Freezing one spin at a time: a lower bound for a 12-site piece of the triangular lattice in the Hubbard model

The sites, with one orbital each, lie on a triangular grid:

 1   2   3   4   5
   6       7       8
         9  10  11
      12

The 15 nearest-neighbour bonds are 1–2–3–4–5, 9–10–11, 1–6, 2–6, 3–7, 4–7, 5–8, 7–9, 7–10, 8–11 and 9–12. The Hamiltonian is H = −t Σ hᵢⱼ + U Σ nᵢ↑nᵢ↓, where hᵢⱼ = Σσ (c†ᵢσ cⱼσ + h.c.) hops along a bond. Here t = 1 and U = 2, so energies are in units of t.

We bound E₀, the lowest energy of this finite lattice model with 10 electrons, from below using only 12×12 matrices.

Bounds are rounded outwards (lower ones down, upper ones up), unless marked “about”. Gaps and percentages come from the printed numbers.

The one-electron levels are −2.860, −2.128, −1.519, −1.383, −0.528, 0.122, 0.795, 1 (twice), 1.652, 1.849 and 2, so 10 free electrons close a shell below a gap of 0.650. Minimizing the one-body part and the interaction separately gives about −16.84. From above, the best determinant found, which breaks spin symmetry with |n↑ − n↓| up to 0.56, gives −12.619 and a Lanczos vector of spin 0 over 627,264 determinants gives E₀ ≤ −13.283, a correlation energy of 0.664.

Every multiplet has a state with five electrons of each spin. Write H = H↑ + H↓, where H↑ has the up spins' one-body terms and half of the interaction. The down electrons don't move in H↑ (a Falicov–Kimball model), so its minimum is found by freezing them on five sites, raising those by 1, and filling the lowest five levels. H↓ has the same minimum. There are 792 patterns, in 582 symmetry classes, and all were bounded in interval arithmetic in 0.02 s. These are the lowest eight and the highest two. A bond is cut if just one of its ends holds a frozen electron.

frozen on | equivalent patterns | bonds cut | moving electrons there | energy ≥
{1, 3, 5, 6, 7} | 1 | 9 | 1.26 | −6.8567
{1, 3, 6, 8, 10} | 1 | 10 | 1.27 | −6.8487
{1, 3, 6, 7, 11} | 1 | 9 | 1.29 | −6.8456
{1, 6, 7, 10, 12} | 1 | 8 | 1.25 | −6.8416
{1, 3, 4, 6, 10} | 1 | 9 | 1.30 | −6.8408
{1, 3, 6, 7, 10} | 1 | 8 | 1.34 | −6.8371
{1, 3, 5, 6, 11} | 1 | 9 | 1.24 | −6.8370
{1, 3, 6, 10, 12} | 1 | 9 | 1.24 | −6.8331
{5, 8, 10, 11, 12} | 1 | 4 | 1.82 | −6.2867
{5, 8, 9, 11, 12} | 1 | 4 | 1.76 | −6.2570

With {1, 3, 5, 6, 7} frozen, the filled levels are −2.463, −1.689, −1.271, −1.101 and −0.333, and the next is 0.672. Before rounding, the filled levels add up to the table's first energy, so E₀ ≥ 2×(−6.8567) = −13.7134. That closes 88% of the distance from −16.84 to the upper bound and leaves 65% of the correlation energy.

Nothing yet makes the frozen and the moving electrons share one density, as the two spins do at Sᶻ = 0 in any multiplet. Adding Σ wᵢ(nᵢ↑ − nᵢ↓) to H↑ and subtracting it from H↓ leaves H unchanged, and keeps the halves mirror images. A moving electron now pays wᵢ and a frozen one −wᵢ. The table gives mean densities per spin and site for the pattern above, each rounded on its own, and tuned values of w, with w₁ = 0.

equivalent sites | frozen | moving | trial state | w
1, 6 | 1 | 0.23 | 0.34 | 0
2 | 0 | 0.51 | 0.35 | 0.03
3 | 1 | 0.24 | 0.39 | 0.02
4 | 0 | 0.54 | 0.41 | 0.07
5 | 1 | 0.27 | 0.48 | 0.07
7 | 1 | 0.30 | 0.38 | 0.05
8 | 0 | 0.58 | 0.45 | 0.07
9 | 0 | 0.47 | 0.46 | 0.08
10 | 0 | 0.53 | 0.44 | 0.06
11 | 0 | 0.48 | 0.47 | 0.07
12 | 0 | 0.63 | 0.48 | 0.02

lowest patterns now | bonds cut | filled levels' sum ≥ | Σw over the pattern | energy ≥
{2, 4, 7, 10, 12} | 10 | −6.5402 | 0.23 | −6.7702
{2, 4, 7, 9, 11} | 11 | −6.4686 | 0.3 | −6.7686
{2, 4, 7, 8, 12} | 11 | −6.5284 | 0.24 | −6.7684
{2, 4, 8, 10, 12} | 12 | −6.5169 | 0.25 | −6.7669
{2, 4, 5, 9, 11} | 11 | −6.4452 | 0.32 | −6.7652
{1, 3, 5, 6, 9} | 10 | −6.5952 | 0.17 | −6.7652

So E₀ ≥ 2×(−6.7702) = −13.5404, and the gap shrinks by 40%, to 39% of the correlation energy. For other U and electron numbers N the same steps give:

U | N | a lowest pattern at w = 0 | bonds cut | E₀ ≥ | with tuned w | E₀ ≤ (determinant)
−4 | 10 | {1, 3, 5, 9, 11} | 12 | −29.155 | −28.979 | −26.508
0.5 | 10 | {1, 2, 3, 6, 7} | 4 | −15.976 | −15.849 | −15.771
4 | 10 | {1, 3, 6, 10, 12} | 9 | −11.695 | −11.502 | −9.318
8 | 10 | {1, 6, 8, 10, 12} | 8 | −9.642 | −9.285 | −6.219
16 | 10 | {1, 6, 8, 10, 12} | 8 | −8.191 | −7.736 | −4.538
2 | 4 | {5, 8} | 2 | −9.906 | −9.337 | −9.087
2 | 6 | {8, 11, 12} | 3 | −12.662 | −12.069 | −11.536
2 | 8 | {1, 3, 9, 12} | 7 | −14.126 | −13.659 | −13.007
2 | 12 | {1, 2, 4, 7, 8, 9} | 11 | −12.113 | −11.575 | −10.462
2 | 14 | {1, 2, 5, 6, 7, 9, 10} | 7 | −8.772 | −8.087 | −6.916
2 | 16 | {2, 3, 4, 5, 7, 8, 9, 10} | 5 | −4.183 | −3.525 | −2.665